Casimir bounds for Mn₁₀Ni₃ as a 13-site fragment of the honeycomb lattice

Sites 1, 3, 4, 5, 7, 8, 10, 11, 12, 13 are Mn²⁺ (s = 5/2); sites 2, 6, 9 are Ni²⁺ (s = 1). H = Σ J Sᵢ·Sⱼ over 13 bonds (model values, cm⁻¹):
J = 12 on 2–3, 3–6, 6–10, 9–10
J = 6 on 1–4, 4–5, 5–8, 8–12, 11–12, 11–13
J = 4 on 6–7
J = 3 on 4–7, 7–11
Bound E₀, the lowest of its 1.6×10⁹ energies, by splitting H into solvable pieces.

Bounds, including those in the coupled state's steps, are rounded outwards (lower ones down, upper ones up). Gaps, the slack and its shares come from the printed numbers.

If H is a sum of pieces, E₀ is at least the sum of their lowest eigenvalues. S(A) sums the spins on the sites A, so S(A)² = Σ s(s+1) + 2Σ Sᵢ·Sⱼ. Two such spins of sizes a and b, coupled to c (written a ⊗ b → c), have S(A)·S(B) = [c(c+1) − a(a+1) − b(b+1)]/2. Images are under the 4 symmetries generated by (1 13)(4 11)(5 12) and (2 9)(3 10).

Minimizing each bond, E₀ ≥ −6×6×(5/2)×(5/2 + 1) − 4×12×1×(5/2 + 1) − 2×3×(5/2)×(5/2 + 1) − 4×1×(5/2 + 1) = −549.5. That would need S₄·S(1,5,7) = −3×8.75 = −26.25, below its minimum −21.25.

A star is a site with some of its neighbours. A linear program shares the couplings among stars:
  3 S₄·S(1,5,7) ≥ −3×(5/2)×(15/2 + 1) = −63.75; likewise S₁₁·S(7,12,13)
  4 S₆·S(3,7,10) ≥ −4×1×(15/2 + 1) = −34
  3 S₄·S(1,5) ≥ −3×(5/2)×(5 + 1) = −45; likewise S₁₁·S(12,13)
  8 S₆·S(3,10) ≥ −8×1×(5 + 1) = −48
  6 S₈·S(5,12) ≥ −6×(5/2)×(5 + 1) = −90
  12 S₂·S₃ ≥ −12×1×(5/2 + 1) = −42; likewise S₉·S₁₀
Pairs in several pieces get their full J: 2×3 = 6 on 1–4, 4–5; 8 + 4 = 12 on 3–6 (and pairs equivalent by symmetry). So E₀ ≥ −2×63.75 − 34 − 2×45 − 48 − 90 − 2×42 = −473.5.

Any state's mean energy bounds E₀ from above. A collinear state with 2, 4, 6, 8, 9, 11 down satisfies every bond and gives −6×37.5 − 4×30 − 2×18.75 − 10 = −392.5. In a coupled state Sᵢ acts as gᵢS(A) (projection theorem), with g = 1 at first. Joining A to B adds the energy K times the product S(A)·S(B), where K = Σ J gᵢgⱼ over the bonds between them:
  Align S(1,5,7) to 15/2: g = 1/3.
  S(1,5,7) with S₄, 15/2 ⊗ 5/2 → 5: product (30 − 63.75 − 8.75)/2 = −21.25, K = 2×6×(1/3) + 3×(1/3) = 5, energy −106.25; g scales by (63.75 − 21.25)/30 = 17/12 and −5/12.
  S₂ with S₃, 1 ⊗ 5/2 → 3/2: product (3.75 − 2 − 8.75)/2 = −3.5, K = 12, energy −42; g scales by (2 − 3.5)/3.75 = −2/5 and 7/5.
  S₉ with S₁₀, 1 ⊗ 5/2 → 3/2: product (3.75 − 2 − 8.75)/2 = −3.5, K = 12, energy −42; g scales by (2 − 3.5)/3.75 = −2/5 and 7/5.
  S(1,4,5,7) with S₁₂, 5 ⊗ 5/2 → 15/2: product (63.75 − 30 − 8.75)/2 = 12.5, K = 0, energy 0; g scales by (30 + 12.5)/63.75 = 2/3 and 1/3.
  S(2,3) with S(9,10), 3/2 ⊗ 3/2 → 3: product (12 − 3.75 − 3.75)/2 = 2.25, K = 0, energy 0; g scales by 1/2 and 1/2.
  S(1,4,5,7,12) with S₈, 15/2 ⊗ 5/2 → 5: product (30 − 63.75 − 8.75)/2 = −21.25, K = 6×(17/54) + 6×(1/3) = 35/9, energy −2975/36; g scales by (63.75 − 21.25)/30 = 17/12 and −5/12.
  S(2,3,9,10) with S₆, 3 ⊗ 1 → 2: product (6 − 12 − 2)/2 = −4, K = 2×12×(7/10) = 16.8, energy −67.2; g scales by (12 − 4)/6 = 4/3 and −1/3.
  S(1,4,5,7,8,12) with S₁₃, 5 ⊗ 5/2 → 15/2: product (63.75 − 30 − 8.75)/2 = 12.5, K = 0, energy 0; g scales by (30 + 12.5)/63.75 = 2/3 and 1/3.
  S(1,4,5,7,8,12,13) with S₁₁, 15/2 ⊗ 5/2 → 5: product (30 − 63.75 − 8.75)/2 = −21.25, K = 3×(289/972) + 6×(17/54) + 6×(1/3) = 1549/324, energy < −101.593; g scales by (63.75 − 21.25)/30 = 17/12 and −5/12.
  S(1,4,5,7,8,11,12,13) with S(2,3,6,9,10), 5 ⊗ 2 → 7: product (56 − 30 − 6)/2 = 10, K = 4×(−1/3)×(4913/11664) < −0.56161, energy < −5.616.
So E₀ ≤ −106.25 − 2×42 − 2975/36 − 67.2 − 101.593 − 5.616 < −447.29, with S = 7.

method | certified E₀ | relative gap to −458.24
13 bonds | ≥ −549.50 | 20%
+ 21 stars | ≥ −473.50 | 3.3%
+ mixtures of S(A)², S(B)², S(A)·S(B) on pairs, ≤ 6 connected sites, stars or bicliques (0.4 s) | ≥ −473.50 | 3.3%
SDP, ⟨O†O⟩ ≥ 0 for O linear in the spins (37 moments, <0.1 s) | ≥ −585.04 | 28%
SDP, O quadratic (1097 moments, 1 s) | ≥ −458.98 | 0.16%
collinear | ≤ −392.50 | 14%
coupled | ≤ −447.29 | 2.4%
matrix-product state (80 multiplets kept, S = 7, 2 s) | ≤ −458.24 | 0

Uncertified ⟨Sᵢ·Sⱼ⟩, averaged over images, in the matrix-product state (coupled state in brackets): −7.44 (−7.08) on 1–4, −3.45 (−3.50) on 2–3, −2.87 (−2.80) on 3–6, −6.94 (−6.89) on 4–5, −6.38 (−6.70) on 4–7, −7.25 (−6.89) on 5–8, −2.15 (−1.40) on 6–7. The last split's slack, −458.24 + 473.5 = 15.26, divides among its pieces by how far their means in that state (from unrounded correlations) exceed their minima:
piece | mean | minimum | share with images
3 S₄·S(1,5) | −43.14 | −45 | 24%
6 S₈·S(5,12) | −87.0 | −90 | 20%
3 S₄·S(1,5,7) | −62.28 | −63.75 | 19%
4 S₆·S(3,7,10) | −31.56 | −34 | 16%
8 S₆·S(3,10) | −45.9 | −48 | 14%
12 S₂·S₃ | −41.46 | −42 | 7%